Contact forces on a line: energy bounds for AAABC with masses 3 : 1 : 6

Particles on a continuous line, at zero total momentum, have H = Σpᵢ²/2mᵢ − Σgᵢⱼ δ(xᵢ − xⱼ), with ħ = 1, masses m_A = 3, m_B = 1 and m_C = 6, and couplings g_AA = −1, g_AB = 4, g_AC = 3 and g_BC = 3. Like particles are bosons. Bound the bottom E of the spectrum of AAABC, and test its stability.

Bounds given as decimals are rounded outwards (lower ones down, upper ones up), and decimal values of ε down. Percentages come from the printed numbers.

Pairs. If the kinetic energy is shared out as Σaᵢⱼpᵢⱼ², with pᵢⱼ conjugate to xᵢ − xⱼ, each attractive pair contributes at least −g²/4a. With μ the reduced mass, the naive a = 1/(8μ) drops the pairs' overall motion, and Hall and Post's a = (mᵢ + mⱼ)/(2μΣm) does not. Their optimized version also mixes spectators' momenta into each pᵢⱼ (particles are numbered alphabetically). Percentages are gaps to the best upper bound, relative to its size.
The attractive pairs AB, AC and BC get a = (1/6, 1/16, 7/48) and E ≥ 3 × (−24) + 3 × (−36) − 108/7 = −1368/7 (210%), or a = (1/6, 9/64, 49/192) and E ≥ 3 × (−24) + 3 × (−16) − 432/49 = −6312/49 (104%). With p₁₄ = (p₁ − p₄)/2 + (1/25)(p₂ + p₃) + (13/125)p₅, p₁₅ = (p₁ − p₅)/2 − (41/148)(p₂ + p₃) − (25/148)p₄ and p₄₅ = (p₄ − p₅)/2 − (51/200)(p₁ + p₂ + p₃), the shares can be a = (0.29758, 0.17174, 0.20117), rounded down, and E ≥ −90.82 (44%).

Orderings. Cut space into the orderings of the particles, and split each contact's g into shares y and y′ for the two orderings that meet there. In one ordering, give the particles numbers u that step up by y from left to right. Completing the squares |∂ᵢΨ + 2mᵢuᵢΨ|², with Σmu shifted to 0, absorbs those shares and leaves the energy ε = −2[Σmu² − (Σmu)²/Σm], so E ≥ min ε. One choice is y = g/2. Another is Barta's, 2mᵢuᵢ = −∂ᵢ ln ψ for ψ = exp(−Σκᵢⱼ|xᵢ − xⱼ|) with κ = μg, and then ε is ψ's local energy. Mirror images are counted together.
Here κ = −3/2 (AA), 3 (AB), 6 (AC) and 18/7 (BC).
ordering | ε for y = g/2 | 2mu from ψ | its ε
AAABC | −2175/32 | −6, −9, −12, 45/7, 144/7 | −696/7
AAACB | −591/32 | −6, −9, −12, 108/7, 81/7 | −912/7
AABAC | −5583/32 | −6, −9, 3/7, −6, 144/7 | −426/7
AABCA | −3567/32 | −6, −9, 3/7, 60/7, 6 | −222/7
AACAB | −1839/32 | −6, −9, 24/7, 0, 81/7 | −612/7
AACBA | −3039/32 | −6, −9, 24/7, 39/7, 6 | −42
ABAAC | −3399/32 | −6, −39/7, −3, −6, 144/7 | −450/7
ABACA | −183 | −6, −39/7, −3, 60/7, 6 | −246/7
ACAAB | −93/2 | −6, −60/7, 3, 0, 81/7 | −564/7
BAAAC | −543/32 | −81/7, 0, −3, −6, 144/7 | −768/7
Halving is limited by ABACA, where u = (0, 2, 4, 11/2, 7) and E ≥ −2[761/2 − 68²/16] = −183 (190%). Barta's choice is limited by AAACB, and gives E ≥ −912/7 (106%).

Best shares. Maximizing min ε, with y + y′ ≥ g at each contact, is a convex problem, whose solution is rounded here. The last column compares its multipliers with the orderings' probabilities in the best one-term trial state, each rounded so that they add up to 1.
ordering | y | ε | probability
AAABC | −0.5, −0.5, 3.55, −0.25 | −66.44 | 0.051 / 0.037
AAACB | −0.5, −0.5, 2.43, 3.25 | −66.26 | 0.114 / 0.077
AABAC | −0.5, 1.32, 0.45, 1.77 | −66.34 | 0.056 / 0.055
AABCA | −0.5, 1.75, 0.96, 1.23 | −66.20 | 0.096 / 0.125
AACAB | −0.5, 1.6, 0.57, 4.04 | −66.68 | 0.160 / 0.138
AACBA | −0.5, 1.92, 2.04, −0.04 | −66.05 | 0.118 / 0.152
ABAAC | −0.64, 2.68, −0.5, 1.97 | −66.50 | 0.064 / 0.067
ABACA | −0.46, 2.25, 1.08, 1.03 | −66.70 | 0.111 / 0.152
ACAAB | 0.83, 1.4, −0.5, 4.46 | −66.29 | 0.148 / 0.137
BAAAC | 4.64, −0.5, −0.5, 2.17 | −66.43 | 0.082 / 0.060
So E ≥ −66.70, and with six decimals in y, E ≥ −66.39 (5.2%, 0.09 s).

Upper bounds. The state exp(−Σ c × gap between neighbours) is continuous if each rate c depends only on the two groups that the gap separates, and an ordering then has weight Π1/c, as does its mirror image.
Barta's ψ has c = 6 (A|AABC), 81/7 (B|AAAC), 144/7 (C|AAAB), 15 (AA|ABC), 81/7 (AB|AAC), 102/7 (AC|AAB) and 27 (BC|AAA), and the weighted mean of its ε gives E ≤ −57.74. Rates (8.8, 9.7, 20, 17, 14, 17, 25) give −62.52, and a sum of six such terms gives −63.12 (11 s).

Result. The same method bounds the fragments, whose energies are the break-up thresholds. For the whole cluster, −66.39 ≤ E ≤ −63.12. The thresholds obey E(AABC) ≥ −46.40, E(ABC) + E(AA) ≥ −25.06, E(AAB) + E(AC) ≥ −22.25 and E(AAC) + E(AB) ≥ −22.02, and the rest are no lower than the last, so AAABC is stable by at least 16.